Temple and Schur bounds for Mn₄ as a square

Sites 1, 2, 3 are Mn²⁺ (s = 5/2); site 4 is Mn³⁺ (s = 2). H = Σ J Sᵢ·Sⱼ over 4 bonds (model values, cm⁻¹):
J = 8 on 1–4
J = 6 on 3–4
J = 1 on 1–2, 2–3
Bound E(S), the lowest energy of total spin S, and find the ground state's spin.

Bounds are rounded outwards (lower ones down, upper ones up), and the squared elements w and the terms of Schur's sum are rounded up. Errors and differences come from the printed numbers.

With S(…) summing spins, H is H₀ = 6 S(1,3)·S₄ + S(1,3,4)·S₂ plus V = 2 S₁·S₄ − S₂·S₄. If S(1,3) and S(1,3,4) have spins a and b, H₀ has Kambe's levels ε = −3 a(a+1) + 2.5 b(b+1) + 0.5 S(S+1) − 22.375. Piece by piece,
  2 S₁·S₄ ≥ −2×2×(5/2 + 1) = −14
  −S₂·S₄ ≥ −(5/2)×2 = −5
So V ≥ −14 − 5 = −19.

By Weyl, a sector's nth level is at least its nth ε − 19; ρ is this bound for n = 2. Its first Kambe state has ⟨H⟩ = η ≥ E, where each bond of V adds J × projection factors × the dot product of the groups it joins. V's squared elements w to other states follow from 6j symbols, and only nonzero ones are listed. Temple gives E ≥ η − Σw/(ρ − η) if η < ρ. The Schur complement gives E ≥ L if L < ρ and Σ w/(ε − 19 − L) ≤ η − L.

S = 1/2, 10 multiplets: (a, b) = (5, 3) at ε = −82, (4, 2) at −67, (4, 3) at −52, (3, 2) at −43, …
  η = −82 + 2×(1/2)×(−12) − 1×(−1/2)×(−10) = −99, and ρ = −86.
  To (4, 3) at −52: w = 2²×11/6 < 7.334
  Temple: E ≥ −99 − 7.334/13 ≥ −99.565.
  Schur: L = −99.26 works, as 7.334/28.26 ≤ 0.2596 ≤ 0.26.

S = 3/2, 17 multiplets: (a, b) = (5, 3) at ε = −80.5, (4, 2) at −65.5, (5, 4) at −60.5, (3, 1) at −51.5, …
  η = −80.5 + 2×(1/2)×(−12) − 1×(−1/2)×(−17/2) = −96.75, and ρ = −84.5.
  To (5, 4) at −60.5: w = 45/16 = 2.8125
  To (4, 3) at −50.5: w = 2²×11/6 < 7.334
  Temple: E ≥ −96.75 − 10.1465/12.25 ≥ −97.579.
  Schur: L = −97.175 works, as 2.8125/17.675 + 7.334/27.675 ≤ 0.1592 + 0.2651 = 0.4243 ≤ 0.425.

S = 5/2, 21 multiplets: (a, b) = (5, 3) at ε = −78, (4, 2) at −63, (5, 4) at −58, (3, 1) at −49, …
  η = −78 + 2×(1/2)×(−12) − 1×(−1/2)×(−6) = −93, and ρ = −82.
  To (5, 4) at −58: w < 6.667
  To (4, 3) at −48: w = 2²×11/6 < 7.334
  Temple: E ≥ −93 − 14.001/11 ≥ −94.273.
  Schur: L = −93.675 works, as 6.667/16.675 + 7.334/26.675 ≤ 0.3999 + 0.275 = 0.6749 ≤ 0.675.

Diagonalization certifies −99.188350 ≤ E(1/2) ≤ −99.188349. Errors from that upper end, relative to η − E ≈ −99 + 99.188349 = 0.188349, with Schur and Ritz keeping the lowest Kambe states exactly:
  Weyl: ≥ −101 (962%)
  Temple: ≥ −99.565 (200%)
  1 state: ≥ −99.26 (38%), ≤ −99 (100%)
  2 states: ≥ −99.261 (39%), ≤ −99.000 (100%)
  3 states: ≥ −99.18892 (0.30%), ≤ −99.1867 (0.88%)
  5 states: ≥ −99.188353 (<0.01%), ≤ −99.188338 (<0.01%)
Schur's bound holds at every size, but need not rise with it.
Second-order perturbation theory, −99 − 7.334/30 ≈ −99.244, is too low by 30% of η − E.

For other spins Weyl gives E(7/2) ≥ −93.5 from (5, 3), E(9/2) ≥ −89 from (5, 3), E(11/2) ≥ −83.5 from (5, 3), and no less for the rest. So S = 1/2 is lowest, by between −97.175 + 99.188349 = 2.013349 and −96.75 + 99.18835 = 2.43835 cm⁻¹.